Order of two Bloch levels at Γ in a tetragonal lattice with space group P4₂/mnm

A particle in the infinite continuum has H = −∇² + V, with

V = C₁ − C₂ + 0.8 C₃
C₁ = cos x cos y
C₂ = cos x cos z + cos y cos z
C₃ = sin 2x sin y + sin x sin 2y

The coordinates are the phases bᵢ·r of the cell's reciprocal basis, so ∇² = ∂x² + ∂y² + 1.5∂z², with energies in units of ħ²b₁²/2m. Reciprocal vectors G = (h, j, l) have integer entries, and |G|² = h² + j² + 1.5l².

At Bloch vector k = (0, 0, 0), sector A is even under (x, y, z) → (−x + π, y + π, z + π) and (x, y, −z), and odd under (x + π, −y + π, z + π). Sector B is odd under (−y, −x, z), (y, x, −z) and (−x + π, y + π, z + π). Bound their lowest levels, E_A and E_B, and Δ = E_B − E_A.

Bounds are rounded outwards (lower ones down, upper ones up). Percentages, and bounds on Δ for this V, come from the printed numbers.

Term by term V ≥ −(1×1 + 1×2 + 0.8×2) = −4.6, and subdividing the cell proves V ≥ v = −2.08.

Sector A has symmetrized waves of kinetic energy 1, 2, 2.5, …, of which 19 are needed.

function | kinetic energy t | mean square
f₁ = sin x | 1 | 1/2
f₂ = cos x sin y | 2 | 1/4
f₃ = sin y cos z | 2.5 | 1/4
f₄ = sin x cos y cos z | 3.5 | 1/8
f₅ = sin 2y | 4 | 1/2
f₆ = sin 2x cos y | 5 | 1/4
f₇ = sin x cos 2y | 5 | 1/4
f₈ = sin 2x cos z | 5.5 | 1/4
f₉ = cos 2x sin y cos z | 6.5 | 1/8
f₁₀ = cos x sin 2y cos z | 6.5 | 1/8
f₁₁ = sin x cos 2z | 7 | 1/4
f₁₂ = cos 2x sin 2y | 8 | 1/4
f₁₃ = sin 2x cos 2y cos z | 9.5 | 1/8
f₁₄ = cos 3x sin y | 10 | 1/4
f₁₅ = sin 3y cos z | 10.5 | 1/4
f₁₆ = sin 2x cos y cos 2z | 11 | 1/8
f₁₇ = sin x cos 2y cos 2z | 11 | 1/8
f₁₈ = cos 3x sin 2y cos z | 14.5 | 1/8
f₁₉ = cos 2x sin 3y cos z | 14.5 | 1/8

C₁f₁ = (1/2) f₆
C₂f₁ = f₄ + (1/2) f₈
C₃f₁ = (1/2) f₂ + (1/2) f₅ − (1/2) f₁₂ − (1/2) f₁₄
Vf₁ = 0.4 f₂ − f₄ + 0.4 f₅ + 0.5 f₆ − 0.5 f₈ − 0.4 f₁₂ − 0.4 f₁₄
C₁f₄ = (1/4) f₈ + (1/4) f₁₃
C₂f₄ = (1/4) f₁ + (1/4) f₆ + (1/4) f₇ + (1/4) f₁₁ + (1/4) f₁₆ + (1/4) f₁₇
C₃f₄ = (1/4) f₃ − (1/4) f₉ + (1/4) f₁₀ + (1/4) f₁₅ − (1/4) f₁₈ − (1/4) f₁₉
Vf₄ = −0.25 f₁ + 0.2 f₃ − 0.25 f₆ − 0.25 f₇ + 0.25 f₈ − 0.2 f₉ + 0.2 f₁₀ − 0.25 f₁₁ + 0.25 f₁₃ + 0.2 f₁₅ − 0.25 f₁₆ − 0.25 f₁₇ − 0.2 f₁₈ − 0.2 f₁₉

So f₁ has energy θ = 1, and squared couplings (after normalization) w₂ = 0.4²/2 = 0.08, w₄ = 1²/4 = 0.25, w₅ = 0.4² = 0.16, w₆ = 0.5²/2 = 0.125, w₈ = 0.5²/2 = 0.125, w₁₂ = 0.4²/2 = 0.08 and w₁₄ = 0.4²/2 = 0.08. Orthogonal to f₁ and f₄, H ≥ t + v ≥ 2 − 2.08 = −0.08. So E = −0.17 is a lower bound if the Schur complement of H − E on f₁ and f₄ is nonnegative. Each other function lowers that by at most the product of its couplings over t + v − E, which leaves 1/2 × [[a, b], [b, c]], with
a = 1.17 − 0.08/0.09 − 0.16/2.09 − 0.125/3.09 − 0.125/3.59 − 0.08/6.09 − 0.08/8.09 ≥ 0.106
c = 0.9175 − 0.02/0.59 − 0.0625/3.09 − 0.03125/3.59 − 0.02/4.59 − 0.03125/5.09 − 0.015625/7.59 − 0.02/8.59 − 0.03125/9.09 − 0.02/12.59 ≥ 0.834
|b| = |−0.25 + 0.0625/3.09 + 0.0625/3.59| ≤ 0.213
As a > 0 and ac ≥ b², E_A ≥ −0.17. From above, f₁ + u f₄ has energy (1 − 0.5 u + 0.875 u²)/(1 + 0.25 u²), and u = 0.39 gives E_A ≤ 0.91.

Sector B starts at t = 1, 5, 5.5, …, of which eight are needed.

function | t | mean square
g₁ = cos x − cos y | 1 | 1
g₂ = cos 2x cos y − cos x cos 2y | 5 | 1/2
g₃ = cos 2x cos z − cos 2y cos z | 5.5 | 1/2
g₄ = cos 3x − cos 3y | 9 | 1
g₅ = sin 3x sin y − sin x sin 3y | 10 | 1/2
g₆ = cos 3x cos y cos z − cos x cos 3y cos z | 11.5 | 1/4
g₇ = cos 3x cos 2y − cos 2x cos 3y | 13 | 1/2
g₈ = sin 4x sin 2y − sin 2x sin 4y | 20 | 1/2

C₁g₁ = −(1/2) g₁ + (1/2) g₂
C₂g₁ = (1/2) g₃
C₃g₁ = (1/2) g₅
Vg₁ = −0.5 g₁ + 0.5 g₂ − 0.5 g₃ + 0.4 g₅
C₁g₂ = (1/4) g₁ − (1/4) g₂ + (1/4) g₄ + (1/4) g₇
C₂g₂ = (1/2) g₃ + (1/2) g₆
C₃g₂ = (1/2) g₅ + (1/4) g₈
Vg₂ = 0.25 g₁ − 0.25 g₂ − 0.5 g₃ + 0.25 g₄ + 0.4 g₅ − 0.5 g₆ + 0.25 g₇ + 0.2 g₈

Here θ = 1 − 0.5 = 0.5, and w₂ = 0.5²/2 = 0.125, w₃ = 0.5²/2 = 0.125 and w₅ = 0.4²/2 = 0.08. Keeping g₁ and g₂, with E = 0.428 below 5.5 − 2.08:
a = 0.072 − 0.125/2.992 − 0.08/7.492 ≥ 0.0195
c = 2.161 − 0.125/2.992 − 0.0625/6.492 − 0.08/7.492 − 0.0625/8.992 − 0.03125/10.492 − 0.02/17.492 ≥ 2.0878
|b| = |0.25 − 0.125/2.992 − 0.08/7.492| ≤ 0.1976
As a > 0 and ac ≥ b², E_B ≥ 0.428. From above, g₁ + u g₂ has energy (0.5 + 0.5 u + 2.375 u²)/(1 + 0.5 u²), and u = −0.12 gives E_B ≤ 0.471.

So far −0.482 ≤ Δ ≤ 0.641, which leaves the order open. Now let P project on a sector's n functions of least kinetic energy, listed above or not. Ritz's upper bound ignores the rest. Schur's lower bound keeps the couplings to them, but lowers V to −2.08 among them. Aronszajn's lowers W = V + 2.08 ≥ 0 to WP(PWP)⁻¹PW, and also bounds the second level, which Temple's inequality needs.

sector | n | Ritz (upper) | Schur | Aronszajn | Temple | (upper − best lower)/splitting | time
A | 1 | 1.00 | −0.18 | −0.12 | no bound | 396% | 4 ms
A | 3 | 0.92 | 0.43 | 0.53 | −0.41 | 138% | 3 ms
A | 7 | 0.777 | 0.701 | 0.707 | 0.407 | 25% | 5 ms
A | 18 | 0.7298 | 0.7261 | 0.7263 | 0.6917 | 1.2% | 4 ms
A | 43 | 0.726856 | 0.726812 | 0.726812 | 0.725923 | 0.016% | 9 ms
A | 96 | 0.72681710 | 0.72681672 | 0.72681673 | 0.72680440 | 0.00013% | 19 ms
B | 1 | 0.500 | 0.398 | 0.404 | 0.368 | 34% | 4 ms
B | 3 | 0.4514 | 0.4419 | 0.4420 | 0.4330 | 3.3% | 4 ms
B | 7 | 0.44428 | 0.44377 | 0.44379 | 0.44294 | 0.17% | 5 ms
B | 16 | 0.443940 | 0.443870 | 0.443871 | 0.443648 | 0.024% | 4 ms
B | 36 | 0.44387889 | 0.44387883 | 0.44387883 | 0.44387843 | 2.1×10⁻⁵% | 7 ms

Hence −0.28293827 ≤ Δ ≤ −0.28293784, and B is lower. Among all the levels at this k (uncertified), E_A is shared by bands 4 and 5 and E_B is band 2.

First-order perturbation theory gives Δ = −0.5. Second order gives 1 − 0.08/1 − 0.25/2.5 − 0.16/3 − 0.125/4 − 0.125/4.5 − 0.08/7 − 0.08/9 ≈ 0.687 for A, which is provably too low, by about 14% of |Δ|. For B it gives 0.5 − 0.125/4 − 0.125/4.5 − 0.08/9 ≈ 0.432, which is provably too low, by about 4.2% of |Δ|.

With λV in place of V, the two unrounded second-order sums predict Δ ≈ −0.5 λ + 0.24476 λ².

λ | predicted | certified Δ
−1 | 0.745 | [0.832, 0.833]
0.25 | −0.110 | [−0.111, −0.110]
0.5 | −0.189 | [−0.194, −0.193]
1 | −0.255 | [−0.283, −0.282]
2 | −0.0210 | [−0.196, −0.195]
4 | 1.92 | [0.549, 0.550]

By continuity the two levels cross between λ = 2 and 4.